Sharing out the kinetic energy in H₁₂¹¹⁺ as a twisted hexagonal prism

Nuclei 1–6 (charge 1) are at height z = 0.4, 1 from the z axis, at azimuths 7.5°, 67.5°, …, 307.5°; nuclei 7–12 (charge 1) are at height z = −0.4, 1 from the z axis, at azimuths −7.5°, 52.5°, …, 292.5°. They are held fixed. An electron in ℝ³, at distances r₁, …, r₁₂ from them, has H = −½Δ − 1/r₁ − … − 1/r₁₂ in atomic units. How well do fragments of fewer than 12 nuclei bound its ground energy E from below?

Bounds are rounded outwards (lower ones down, upper ones up), and distances before "or more" down. Gaps, and the percentages of them closed, come from the printed bounds.

The point group D₆ makes all 12 sites equivalent. The distances are
site | to 1–12
1 | 0.842, 1 (×2), 1.11, 1.46, 1.73 (×2), 1.78, 2, 2.01, 2.14

If H is an average of Hamiltonians with charges on fewer sites, E is at least the average of their ground energies, since H's ground state is a trial state for each of these fragments. If each fragment's weight is shared among its images under D₆, it's enough to match the total charge 12 on {1–12}. Single atoms do best with charge 12 each, which gives E ≥ −72. For more sites, a search with linear programs picks weights, and charges in steps of 0.5. Beyond pairs it skips some sets of sites, favouring the most spread out. Pairs are certified in spheroidal coordinates, larger fragments by Birman–Schwinger.

With nearest-neighbour pairs:
−½Δ − 6/r₁ − 6/r₇ (sites 0.842 apart) ≥ −25.99, weight 1
Its images average to H, so E ≥ −25.99.

With all pairs:
−½Δ − 6/r₁ − 6/r₁₀ (sites 2.14 apart) ≥ −20.82, weight 1
Its images average to H, so E ≥ −20.82.

With triples:
−½Δ − 4/r₁ − 4/r₃ − 4/r₁₁ (sites 1.73, 2.01, 1.78 apart) ≥ −12.79, weight 1
Its images average to H, so E ≥ −12.79.

With quadruples:
−½Δ − 3/r₁ − 3/r₄ − 3/r₉ − 3/r₁₂ (sites 2, 1.78, 1.46, 1.46, 1.78, 2 apart) ≥ −10.49, weight 1
Its images average to H, so E ≥ −10.49.

With quintuples:
−½Δ − 2/r₁ − 2/r₂ − 2/r₅ − 2.5/r₁₀ − 2/r₁₂ (sites 1 or more apart) ≥ −8.70, weight 2/5
−½Δ − 2.5/r₁ − 2.5/r₂ − 2.5/r₅ − 3/r₁₀ − 2.5/r₁₂ ≥ −11.33, weight 3/5
The charges add up: (2/5)(10.5) + (3/5)(13) = 12 on {1–12}. So E ≥ −(2/5)(8.70) − (3/5)(11.33) ≥ −10.28.

With sextuples:
−½Δ − 2/r₁ − 2/r₃ − 2/r₅ − 2/r₈ − 2/r₁₀ − 2/r₁₂ (sites 1.10 or more apart) ≥ −9.76, weight 1
Its images average to H, so E ≥ −9.76.

All 12 nuclei together, with 15 Sturmian shells each, give −9.5305 ≤ E ≤ −9.5275 in 4.3 s. Gaps are measured from −9.5275.
fragments | site sets tried | lower | gap/(−E) | previous gap closed | added time
atoms | 1 | −72 | 656% | – | –
nearest-neighbour pairs | 1 | −25.99 | 173% | 74% | 50 ms
all pairs | 9 | −20.82 | 119% | 31% | 0.4 s
triples | 4 | −12.79 | 34% | 71% | 4.7 s
quadruples | 4 | −10.49 | 10% | 70% | 12 s
quintuples | 4 | −10.28 | 7.9% | 22% | 21 s
sextuples | 4 | −9.76 | 2.4% | 69% | 14 s

By weight, the chosen pairs are 2.14 apart, against 1.53 over all 66 pairs. Searching again without one pair and its equivalents takes −20.82 to −20.99 for {1,10}. The pair bound lets each fragment choose its own state, with these uncertified moments:
state | ⟨−½Δ⟩ | ⟨1/r⟩ at 1–12
{1,10}, charges 6, 6 | 18.0 | 3.23
all 12 | 1.4 | 0.910
On average they pay 18.0 of kinetic energy for 38.8 of attraction, where the real state pays 1.4 for 10.9.

The nuclei repel by at least 47.75, so the −25.99 from nearest-neighbour pairs, unlike the atoms' bound, puts this geometry above −0.5, the energy of hydrogen and 11 distant bare nuclei.